The ground-state spin of spins 1/2 on a ring of 7 with a dangling site on each vertex

All 14 sites have spin s = 1/2. H = Σ J Sᵢ·Sⱼ over 14 bonds:
J = 1 on 1–2, 1–7, 1–8, 2–3, 2–9, 3–4, 3–10, 4–5, 4–11, 5–6, 5–12, 6–7, 6–13, 7–14
Without diagonalizing, which total spin from 0 to 7 has the least energy E(S)? M is the total Sᶻ.

Bounds are rounded outwards (lower ones down, upper ones up). Differences and the percentage come from the printed bounds.

Lieb–Mattis fails on the loop 1–2–3–4–5–6–7–1, with its 7 antiferromagnetic bonds. A best collinear state turns 2, 4, 6, 7, 8, 10, 12 down and frustrates 6–7, for an energy −3.5 + 2×0.25 = −3 and |M| = 0.

S(A) sums the spins on the sites A, and a ⊗ b → c gives the sizes of two spins and of their sum. In a coupled state Sᵢ acts as gᵢS(A) (projection theorem), with g = 1 at first. Joining A to B adds the energy K times the product S(A)·S(B), where K = Σ J gᵢgⱼ over the bonds between them:
  S₇ with S₁₄, 1/2 ⊗ 1/2 → 0: product (0 − 0.75 − 0.75)/2 = −0.75, K = 1, energy −0.75.
  S₁ with S₈, 1/2 ⊗ 1/2 → 0: product (0 − 0.75 − 0.75)/2 = −0.75, K = 1, energy −0.75.
  S₂ with S₉, 1/2 ⊗ 1/2 → 0: product (0 − 0.75 − 0.75)/2 = −0.75, K = 1, energy −0.75.
  S₃ with S₁₀, 1/2 ⊗ 1/2 → 0: product (0 − 0.75 − 0.75)/2 = −0.75, K = 1, energy −0.75.
  S₅ with S₁₂, 1/2 ⊗ 1/2 → 0: product (0 − 0.75 − 0.75)/2 = −0.75, K = 1, energy −0.75.
  S₆ with S₁₃, 1/2 ⊗ 1/2 → 0: product (0 − 0.75 − 0.75)/2 = −0.75, K = 1, energy −0.75.
  S₄ with S₁₁, 1/2 ⊗ 1/2 → 0: product (0 − 0.75 − 0.75)/2 = −0.75, K = 1, energy −0.75.
So min E ≤ −7×0.75 = −5.25, with S = 0. A matrix-product state certifies E(0) ≤ −6.0135. Any sector with a lower bound above that is out.

Split H − 0.5M into solvable pieces and their symmetry images, whose minima add up to a lower bound. M′ is a piece's own M:
  0.5 S₁·S₈ − 0.5M′ is least at 1/2 ⊗ 1/2 → 0: 0.5×(−0.75) − 0.5×0 = −0.375; likewise S₂·S₉, S₃·S₁₀, S₄·S₁₁, S₅·S₁₂, S₆·S₁₃ and S₇·S₁₄
  0.5 S₁·S(2,7,8) is least at 1/2 ⊗ 3/2 → 1: 0.5×(−1.25) = −0.625 [7 images]
Bonds in several pieces get their full J: 2×0.5 = 1 on 1–2, 1–8 (and bonds equivalent by symmetry). The pieces' fields total 0.5 on every site. The sum is −7×0.375 − 7×0.625 = −7, so at M = S, E(S) ≥ −7 + 0.5S. That reaches −6.0135 at S ≈ 1.97, and excludes S ≥ 2.

A moment bound minimizes ⟨H⟩ requiring only ⟨O†O⟩ ≥ 0 for spin polynomials O of a given degree (at degree 3, scalars and vectors on connected sites), and that S² acts as S(S+1) in the moments used. Optimality adds two facts about a sector's lowest state: ⟨[H, Sᵢ·Sⱼ×Sₖ]⟩ = 0, and ⟨[O, [H, O]]⟩ ≥ 0 for O = Σ c Sᵢ·Sⱼ. Certified bounds on E(S) (costs are for S = 0), with a dash where one wasn't run:
S | multiplets | degree 1 (10 moments, <0.1 s) ≥ | degree 2 (250, 0.3 s) ≥ | + optimality (250, 0.4 s) ≥ | + degree 3 (380, 0.5 s) ≥ | trial ≤
0 | 429 | −9.9801 | −6.0288 | −6.0206 | −6.0141 | −6.0135
1 | 1001 | −9.8353 | −5.7628 | −5.6884 | −5.6091 | −5.5161
2 | 1001 | −9.5334 | −5.2841 | – | – | –
The spins not listed are already excluded.

Degree 1 removes none; degree 2 removes S = 1. E(0) is enclosed to 0.0006 (0.010% of 6.0135). So the ground state has S = 0, as the collinear state suggests. The lowest level of another spin lies between −5.6091 + 6.0135 = 0.4044 and −5.5161 + 6.0141 = 0.498 higher.

Uncertified, symmetrized ⟨Sᵢ·Sⱼ⟩ at S = 0 in the last relaxation (trial state in brackets), for one bond of each symmetry class: −0.22 (−0.22) on 1–2, −0.64 (−0.64) on 1–8.